Free energy of the Ising model with couplings of both signs in a field on the bilayer honeycomb lattice with two types of bond

The infinite bilayer honeycomb lattice has sites A, B, C and D in each cell (x,y). With a bare letter meaning cell 0, the bonds of type 1 are the translates of A–B, A–C, A–C(−1,0), A–C(0,−1), B–D, B–D(−1,0) and B–D(0,−1); those of type 2 are the translates of C–D. Each site has a spin + or −, and δᵢⱼ is 1 for equal spins and 0 otherwise, while uᵢ is 1 for + and 0 for −. The Boltzmann weight has a factor (5/3)^δᵢⱼ for each bond of type 1, (2/3)^δᵢⱼ for each bond of type 2 and (3/2)^uᵢ for each site. Up to a shift of the energy's zero, that is H = −ΣJσᵢσⱼ − hΣσᵢ with βJ₁ = 0.255, βJ₂ = −0.203 and βh = 0.203. Z sums these weights on a box of N sites with free boundaries. Bound p = lim (ln Z)/N, which is −βf per site.

Bounds are rounded outwards (lower ones down, upper ones up). Gaps and percentages come from the printed numbers.

Give the states +, − independent probabilities (5/6, 1/6) on A and B; (7/9, 2/9) on C and D. By Gibbs–Bogoliubov, p is at least any state's entropy plus its mean log weight, here 0.4901 + (29/24) ln(5/3) + 0.1636 ln(2/3) + (29/36) ln(3/2), so p ≥ 1.3676.

Order the sites by y, then x, then letter, and write the weight as a product of one factor W per site, which depends on that site and on a few earlier ones, its shield. Summing over the last site turns its W into a number R(shield), and so on backwards, so each site multiplies Z by between min R and max R. Moving a positive factor from some sites in one W to their translates in another leaves p unchanged, and can make R more even. Each site is numbered 0, and its shield 1, 2, … is the first k of its list, but always includes those before the semicolon, with which it interacts.
A: C(−1,0), C(0,−1); D(−1,0), D(0,−1), C(1,−1), D(1,−1), C(2,−1), D(2,−1), C(3,−1), C(−2,0)
B: A, D(−1,0), D(0,−1); D(1,−1), C(1,−1), D(2,−1), C(−1,0), C(2,−1), D(3,−1), D(−2,0)
C: A; C(1,−1), B, D(1,−1), C(−1,0), C(2,−1), D(−1,0), D(2,−1), C(3,−1), C(−2,0)
D: C, B; D(1,−1), C(1,−1), D(−1,0), D(2,−1), C(−1,0), C(2,−1), D(3,−1), D(−2,0)

With nothing moved, only the sites that interact with site 0 matter.
A: W = (5/3)^(δ₀₁ + δ₀₂) · (3/2)^u₀, so R(++) = 25/6 + 1 = 31/6, R(+−) = R(−+) = 5/2 + 5/3 = 25/6, R(−−) = 3/2 + 25/9 = 77/18.
B: W = (5/3)^(δ₀₁ + δ₀₂ + δ₀₃) · (3/2)^u₀, so R(+++) = 125/18 + 1 = 143/18, R(++−) = R(+−+) = R(−++) = 25/6 + 5/3 = 35/6, R(+−−) = R(−+−) = R(−−+) = 5/2 + 25/9 = 95/18, R(−−−) = 3/2 + 125/27 = 331/54.
C: W = (5/3)^δ₀₁ · (3/2)^u₀, so R(+) = 5/2 + 1 = 7/2, R(−) = 3/2 + 5/3 = 19/6.
D: W = (5/3)^δ₀₂ · (2/3)^(−u₀ + δ₀₁), so R(++) = R(+−) = 5/3 + 1 = 8/3, R(−+) = 5/2 + 2/3 = 19/6, R(−−) = 3/2 + 10/9 = 47/18.
Hence 25/6 × 95/18 × 19/6 × 47/18 ≤ e^(4p) ≤ 31/6 × 143/18 × 7/2 × 19/6, and 1.300 ≤ p ≤ 1.531.

At k = 1, move factors from 1 of A to 0 of C; 2 of A to 0 of C; 1 of B to 0 of A; 2 of B to 0 of D; 3 of B to 0 of D; 1 of C to 0 of A; 2 of D to 0 of B and 1 of D to 0 of C.
A: W = (5/3)^(δ₀₁ + δ₀₂) · (3/2)^u₀ · (6/7)^(−u₀ + u₁ + u₂) · (9/8)^u₀, so R(++) = 225/56 + 36/49 = 1863/392, R(+−) = R(−+) = 45/16 + 10/7 = 475/112, R(−−) = 63/32 + 25/9 = 1367/288.
B: W = (5/3)^(δ₀₁ + δ₀₂ + δ₀₃) · (3/2)^u₀ · (8/9)^(u₁ + u₂ + u₃) · (7/6)^u₀, so R(+++) = 5.6902 + 0.7023 ≈ 6.393, R(++−) = R(+−+) = R(−++) = 3.841 + 1.317 = 5.158, R(+−−) = R(−+−) = R(−−+) = 2.593 + 2.469 = 5.062, R(−−−) = 1.750 + 4.630 = 6.380.
C: W = (5/3)^δ₀₁ · (3/2)^u₀ · (7/6)^(2u₀ − u₁) · (8/9)^u₀, so R(+) = 70/27 + 6/7 = 652/189, R(−) = 49/27 + 5/3 = 94/27.
D: W = (5/3)^δ₀₂ · (2/3)^(−u₀ + δ₀₁) · (9/8)^(2u₀ + u₁) · (6/7)^u₂, so R(++) = 2.034 + 0.964 = 2.998, R(+−) = 1.424 + 1.875 = 3.299, R(−+) = 2.712 + 0.571 = 3.283, R(−−) = 1.8984 + 1.1111 ≈ 3.010.
Hence, rounding outwards, 475/112 × 5.061 × 652/189 × 2.998 ≤ e^(4p) ≤ 1863/392 × 6.393 × 94/27 × 3.299, and 1.350 ≤ p ≤ 1.464.

Next, arbitrary moved factors are optimized for each side separately, the lower one by a local search. The upper bound is then the Markov entropy decomposition, which replaces the entropy per site by that of a site given its shield. Gaps are relative to Δ = p − 1.2922, the gain over uniformly random states, which is 0.109 at the midpoint of the best bounds.
k | shield states | p ≥ | p ≤ | gap/Δ | time
1 | 18 | 1.381 | 1.453 | 66% | 0.1 s
2 | 20 | 1.385 | 1.443 | 53% | 0.1 s
3 | 32 | 1.394 | 1.417 | 21% | 0.1 s
4 | 64 | 1.3995 | 1.4037 | 3.9% | 0.1 s
6 | 256 | 1.40087 | 1.40136 | 0.45% | 0.2 s
8 | 1,024 | 1.401015 | 1.401104 | 0.082% | 2 s
10 | 4,096 | 1.401044 | 1.401067 | 0.021% | 31 s

The Bethe approximation, 1.40204, lies 0.89% of Δ above the best upper bound. At k = 6, the upper bound is 1.531 with nothing moved, 1.4527 with one-site factors, 1.40268 with pairs, 1.40139 with triples and 1.40136 with four-site factors, as with all factors.

The local distribution that attains the k = 10 upper bound has, uncertified, ⟨δᵢⱼ⟩ = 0.687 on type 1, ⟨δᵢⱼ⟩ = 0.530 on type 2 and ⟨uᵢ⟩ = 0.728, against 0.690, 0.654 and 0.806 in the product state. With the weight (3/2)^(uᵢ) changed to w^(uᵢ), w = 150/101 gives p ≤ 1.393847 and w = 303/200 gives p ≤ 1.408329. As p is convex in ln w, with slope ⟨uᵢ⟩, chords to p ≥ 1.401044 prove 0.7232 ≤ ⟨uᵢ⟩ ≤ 0.7322, averaged over sites.